Consistent marginals for the spin-1 Heisenberg J₁–J₂ chain with biquadratic exchange

Each site n ∈ ℤ has a spin Sₙ of length 1 (ħ = 1), and

H = Σₙ [Sₙ·Sₙ₊₁ − 2 Sₙ·Sₙ₊₂ + 2 (Sₙ·Sₙ₊₁)² − 4 (Sₙ·Sₙ₊₂)²].

Bound the ground-state energy per site, e, by requiring a cluster's density matrix to look translation invariant.

Gaps and percentages come from the printed, rounded numbers, unless stated otherwise.

On S₁…S₅, sharing each term equally among its copies gives

K = (1/4) (S₁·S₂ + S₂·S₃ + S₃·S₄ + S₄·S₅) − (2/3) (S₁·S₃ + S₂·S₄ + S₃·S₅) + (1/2) [(S₁·S₂)² + (S₂·S₃)² + (S₃·S₄)² + (S₄·S₅)²] − (4/3) [(S₁·S₃)² + (S₂·S₄)² + (S₃·S₅)²],

whose translates add up to H. The lowest sectors of K begin at −8.172 for total spin 1 (15 multiplets), −6.534 for 2 (15) and −6.122 for 3 (10). So e ≥ −8.172 (bounds are verified and rounded outwards). Averaged over translations, the true state has the same reduced density matrix (marginal) on S₁…S₄ and S₂…S₅, and minimizing ⟨K⟩ under that condition raises the bound to −7.565. To see what matters, each row below requires one more operator to have the same mean on all its copies in the cluster. Each was picked for its gain and simplicity, from up to 13 tried at that step.

operator | copies' means in the previous optimal density matrix | e ≥ | part of the full gain so far | lost if only this row is dropped (from unrounded values)
(Sₙ·Sₙ₊₂)² | 2.87, 3.74, 2.87 | −7.753 | 69% | 20%
Sₙ·Sₙ₊₁ | −0.28, −0.04, −0.04, −0.28 | −7.68801 | 80% | 13%
(Sₙ·Sₙ₊₁)² | 1.012, 1.049, 1.049, 1.012 | −7.641 | 87% | 6%
Sₙ·Sₙ₊₂ | −0.915, −0.841, −0.915 | −7.604 | 94% | 7%
{Sₙ·Sₙ₊₁, Sₙ₊₁·Sₙ₊₂} (anticommutator) | −0.64, −0.25, −0.64 | −7.592 | 96% | 2%

The multipliers of these conditions add terms that cancel between translates. Rounded, they give the certificate

K′ = −0.1 S₁·S₂ + 0.6 S₂·S₃ + 0.6 S₃·S₄ − 0.1 S₄·S₅ − 0.98 S₁·S₃ − 0.06 S₂·S₄ − 0.96 S₃·S₅ − 0.6 (S₁·S₂)² + 1.6 (S₂·S₃)² + 1.6 (S₃·S₄)² − 0.6 (S₄·S₅)² − 1.98 (S₁·S₃)² − 0.04 (S₂·S₄)² − 1.98 (S₃·S₅)² − 0.02 {S₁·S₂, S₂·S₃} + 0.04 {S₂·S₃, S₃·S₄} − 0.02 {S₃·S₄, S₄·S₅}.

The lowest sectors of K′ begin at −7.593 for total spin 0, −7.6025 for 1 and −7.599 for 2. So e ≥ −7.603. The last row's −7.592 uses the multipliers before rounding, and the full −7.565 uses all the conditions, in separate certificates.

Matrix-product states of bond dimension χ give e ≤ −6.272 (χ = 2), −6.689 (χ = 4), −6.910 (χ = 8), −6.992 (χ = 16) and −7.017 (χ = 32). The best product state found has −6.000, so the correlation energy is about 1.017. The table's three lower bounds impose no condition, equal means for the terms of H, and equal marginals. The gap from the third to −7.017 is given relative to the correlation energy.

cluster | states | no condition | terms of H | marginals | gap | time
S₁S₂S₃ | 27 | −9.632 | −9.632 | −9.632 | 257% | 0.4 s
S₁…S₄ | 81 | −9.633 | −9.632 | −9.632 | 257% | 0.09 s
S₁…S₅ | 243 | −8.172 | −7.604 | −7.565 | 54% | 0.1 s
S₁…S₆ | 729 | −7.687 | −7.565 | −7.504 | 48% | 0.3 s
S₁…S₇ | 2187 | −7.693 | −7.491 | −7.489 | 46% | 3 s

Hence −7.489 ≤ e ≤ −7.017. The lower bound comes from the marginals on S₁…S₇, by a separate certificate that is not printed. On S₁…S₇, operators outside H close 0.4% of the gap left at −7.491.

uncertified mean | optimum on 5 spins | on 7 | trial state
Sₙ·Sₙ₊₁ | −0.127 | −0.098 | −0.102
Sₙ·Sₙ₊₂ | −0.861 | −0.876 | −0.704
(Sₙ·Sₙ₊₁)² | 1.020 | 1.038 | 1.032
(Sₙ·Sₙ₊₂)² | 2.800 | 2.805 | 2.597
{Sₙ·Sₙ₊₁, Sₙ₊₁·Sₙ₊₂} | −0.606 | −0.666 | −0.526

The optimum has entropy 2.87 bits on S₁…S₅ but 3.36 on S₁…S₄, a drop that no translation-invariant state can have. On S₁…S₇ the drop is 1.4 bits.

With coefficient g on O = (Sₙ·Sₙ₊₂)², equal marginals within S₁…S₆ and freshly optimized trial states with χ ≤ 16 give:

g | e ≥ | e ≤ | product state | gap | ⟨O⟩ at the optimum | in the trial state
−1 | −1.009 | −0.922 | −0.667 | 34% | 1.092 | 1.139
−2 | −2.320 | −2.199 | −2.000 | 61% | 1.488 | 1.483
−4 | −7.504 | −6.992 | −6.000 | 52% | 2.790 | 2.581
−6 | −13.238 | −12.274 | −10.000 | 42% | 2.917 | 2.682
−8 | −19.119 | −17.677 | −14.000 | 39% | 2.957 | 2.717